Testing six moments of two qubits

X, Y, Z are Pauli matrices. Does any state have these means?
  (a) ⟨X₂⟩ = 0.6, ⟨Z₂⟩ = 0, ⟨X₁X₂⟩ = 0, ⟨X₁Z₂⟩ = −0.8, ⟨Y₁Y₂⟩ = 1, ⟨Z₁X₂⟩ = −1
  (b) ⟨X₂⟩ = −0.2, ⟨Z₂⟩ = 0, ⟨X₁X₂⟩ = 0.8, ⟨X₁Z₂⟩ = 0.6, ⟨Y₁Y₂⟩ = 1, ⟨Z₁X₂⟩ = 0.6
  (c) ⟨X₂⟩ = 0.6, ⟨Z₂⟩ = 0, ⟨X₁X₂⟩ = 0, ⟨X₁Z₂⟩ = −0.6, ⟨Y₁Y₂⟩ = −0.8, ⟨Z₁X₂⟩ = 1
  (d) ⟨X₂⟩ = 0.8, ⟨Z₂⟩ = 0, ⟨X₁X₂⟩ = 0, ⟨X₁Z₂⟩ = −0.6, ⟨Y₁Y₂⟩ = 0.6, ⟨Z₁X₂⟩ = −1

(a) For A = x₁·iY₁ + x₂·iY₁X₂ + x₃·Z₁Z₂ + x₄·iY₂ + x₅·Y₁Y₂ with real x, every state has ⟨A†A⟩ = xᵀMx ≥ 0. Here Mᵢⱼ is the real part of ⟨Oᵢ†Oⱼ⟩, for the operators O in A:
  M₁₁ = 1; M₁₂ = ⟨X₂⟩; M₁₃ = ⟨X₁Z₂⟩; M₁₄ = ⟨Y₁Y₂⟩; M₁₅ = 0
  M₂₂ = 1; M₂₃ = 0; M₂₄ = 0; M₂₅ = ⟨Z₂⟩
  M₃₃ = 1; M₃₄ = ⟨Z₁X₂⟩; M₃₅ = −⟨X₁X₂⟩
  M₄₄ = 1; M₄₅ = 0
  M₅₅ = 1
With the given numbers, M = [[1, 0.6, −0.8, 1, 0], [0.6, 1, 0, 0, 0], [−0.8, 0, 1, −1, 0], [1, 0, −1, 1, 0], [0, 0, 0, 0, 1]]. No principal 2 × 2 minor is negative. Completing squares,
  5xᵀMx = 5x₅² + (1/5)(3x₁ + 5x₂)² + 5(x₁ − x₃ + x₄)² − (1/45)(9x₁ − 5x₃)² + (5/9)x₃².

The squared forms are independent, so a negative coefficient makes xᵀMx negative for some x, and no state has these means. For example, A = iY₁ − iY₁X₂ − iY₂ demands 3 − 2⟨X₂⟩ − 2⟨Y₁Y₂⟩ ≥ 0, but 3 − 2·0.6 − 2 = −0.2.

(b) With the given numbers, M = [[1, −0.2, 0.6, 1, 0], [−0.2, 1, 0, 0, 0], [0.6, 0, 1, 0.6, −0.8], [1, 0, 0.6, 1, 0], [0, 0, −0.8, 0, 1]]. Completing squares,
  5xᵀMx = (1/5)(−x₁ + 5x₂)² + (1/5)(−4x₃ + 5x₅)² + (1/5)(5x₁ + 3x₃ + 5x₄)² − (1/5)x₁².

No state has these means: A = 4iY₁ + iY₁X₂ − Z₁Z₂ − 3iY₂ − Y₁Y₂ demands 28 + 8⟨X₂⟩ − 8⟨X₁Z₂⟩ − 24⟨Y₁Y₂⟩ − 2⟨Z₂⟩ + 6⟨Z₁X₂⟩ − 2⟨X₁X₂⟩ ≥ 0, but 28 + 8·(−0.2) − 8·0.6 − 24 + 6·0.6 − 2·0.8 = −0.4.

(c) With the given numbers, M = [[1, 0.6, −0.6, −0.8, 0], [0.6, 1, 0, 0, 0], [−0.6, 0, 1, 1, 0], [−0.8, 0, 1, 1, 0], [0, 0, 0, 0, 1]]. Completing squares,
  5xᵀMx = 5x₅² + (1/5)(3x₁ + 5x₂)² + (1/5)(−3x₁ + 5x₃ + 5x₄)² + (1/35)(7x₁ − 5x₄)² − (5/7)x₄².

No state has these means: A = iY₁ − iY₁X₂ − Z₁Z₂ + 2iY₂ demands 7 − 2⟨X₂⟩ − 2⟨X₁Z₂⟩ + 4⟨Y₁Y₂⟩ − 4⟨Z₁X₂⟩ ≥ 0, but 7 − 2·0.6 − 2·(−0.6) + 4·(−0.8) − 4 = −0.2.

(d) With the given numbers, M = [[1, 0.8, −0.6, 0.6, 0], [0.8, 1, 0, 0, 0], [−0.6, 0, 1, −1, 0], [0.6, 0, −1, 1, 0], [0, 0, 0, 0, 1]]. Completing squares,
  5xᵀMx = 5x₅² + (1/5)(4x₁ + 5x₂)² + (1/5)(3x₁ − 5x₃ + 5x₄)².

No square has a negative coefficient, which proves nothing by itself. But the means are those of |↑↑⟩ − |↑↓⟩ − 3|↓↑⟩ − 3|↓↓⟩ (with Z = 1 on ↑), of squared norm 20.